Quantum Max Cut on a graph with 12 vertices and 18 edges

On 12 qubits, hᵢⱼ = (1 − SWAPᵢⱼ)/2 projects on a singlet. Bound the top eigenvalue λ of Σ hᵢⱼ over the 18 edges 1–2, 1–3, 2–3, 2–10, 3–4, 3–8, 4–5, 4–6, 5–6, 6–7, 6–12, 7–8, 7–9, 8–9, 9–10, 10–11, 10–12, 11–12.

Bounds are rounded outwards (lower ones down, upper ones up). Percentages come from the printed bounds, and the share of λ that the matching achieves is rounded down.

Any state's score bounds λ from below. A maximum cut, {1,4,5,7,8,10,12} | {2,3,6,9,11}, misses 2–3, 4–5, 7–8, 10–12, and scores 14/2 as a product state. Singlets on the matching 1–2, 3–8, 4–5, 6–12, 7–9, 10–11 leave 1/4 on the other edges, and score 6 + 12/4 = 9.

From above, a star of d edges has Σh ≤ (d+1)/2, so the positive parts of 2⟨h⟩ − 1 form a fractional matching. Its dual, yᵢ + yⱼ ≥ 1 with y = 1/2 on every vertex, gives λ ≤ (18 + 6)/2 = 12.

Squares of Hermitian operators are nonnegative, and expand by h² = h and {hᵢⱼ, hᵢₖ} = (hᵢⱼ + hᵢₖ − hⱼₖ)/2. Images are under the 3 symmetries generated by (1 5 11)(2 4 12)(3 6 10)(7 9 8).
  (3 − 2(h₂,₁₀ + h₉,₁₀))² = 9 − 6(h₂,₁₀ + h₉,₁₀) − 2h₂,₉, weight 1, 3 images
  (3 − 2(h₁,₂ + h₁,₃ + h₂,₃))² = 9 − 6(h₁,₂ + h₁,₃ + h₂,₃), weight 1, 3 images
  (3 − 2(h₇,₈ + h₇,₉ + h₈,₉))² = 9 − 6(h₇,₈ + h₇,₉ + h₈,₉), weight 1
The weighted sum is ≥ 0, with constant 3×9 + 3×9 + 9 = 63. Dropping non-edges, each coefficient of −h should reach 6:
  1–2, 4–5, 11–12: 6
  1–3, 5–6, 10–11: 6
  2–3, 4–6, 10–12: 6
  2–10, 3–4, 6–12: 6
  3–8, 6–7, 9–10: 6
  7–8, 7–9, 8–9: 6
So λ ≤ 63/6 = 10.5.

Diagonalization certifies 9.80237 ≤ λ ≤ 9.80238. Measured from the lower end, the stars are 22% off and these squares 7.1%. At level k of a hierarchy, a semidefinite program finds the best sum of squares of degree-k polynomials in Paulis or swaps:
  Pauli level 1 (22 moments): λ ≤ 13.0893, 34% off
  swap level 1 (517 moments, 0.1 s): λ ≤ 10.0467, 2.5% off
  Pauli level 2 (517 moments, 0.6 s): λ ≤ 9.8795, 0.79% off
  swap level 1 plus products of two edges (1986 moments, 7 s): λ ≤ 9.80268, 0.0032% off

Uncertified ⟨h⟩ at swap level 1 (in brackets, the top eigenstate), for one edge of each symmetry class: 0.78 (0.83) on 1–2, 0.43 (0.43) on 1–3, 0.27 (0.19) on 2–3, 0.64 (0.62) on 2–10, 0.74 (0.76) on 3–8, 0.49 (0.45) on 7–8.

Total spin 6 scores 0. For each lower total spin S, the top eigenvalue, and its bound from swap level 1 with ⟨hS²⟩ = S(S+1)⟨h⟩ imposed:
  S = 5, irrep [11,1], dimension 12 − 1 = 11: x/2 ≈ 2.855, where x³ − 10x² + 28x − 20 = 0; bound 2.962
  S = 4, irrep [10,2], dimension 66 − 12 = 54: 5.469; bound 5.762
  S = 3, irrep [9,3], dimension 220 − 66 = 154: 7.764; bound 7.971
  S = 2, irrep [8,4], dimension 495 − 220 = 275: 8.711; bound 9.197
  S = 1, irrep [7,5], dimension 792 − 495 = 297: 9.378; bound 9.905
  S = 0, irrep [6,6], dimension 924 − 792 = 132: 9.802; bound 10.035
Only S = 0 and 1 have bounds reaching λ.

By the printed squares alone, the matching achieves 9/10.5 ≥ 85.7% of λ.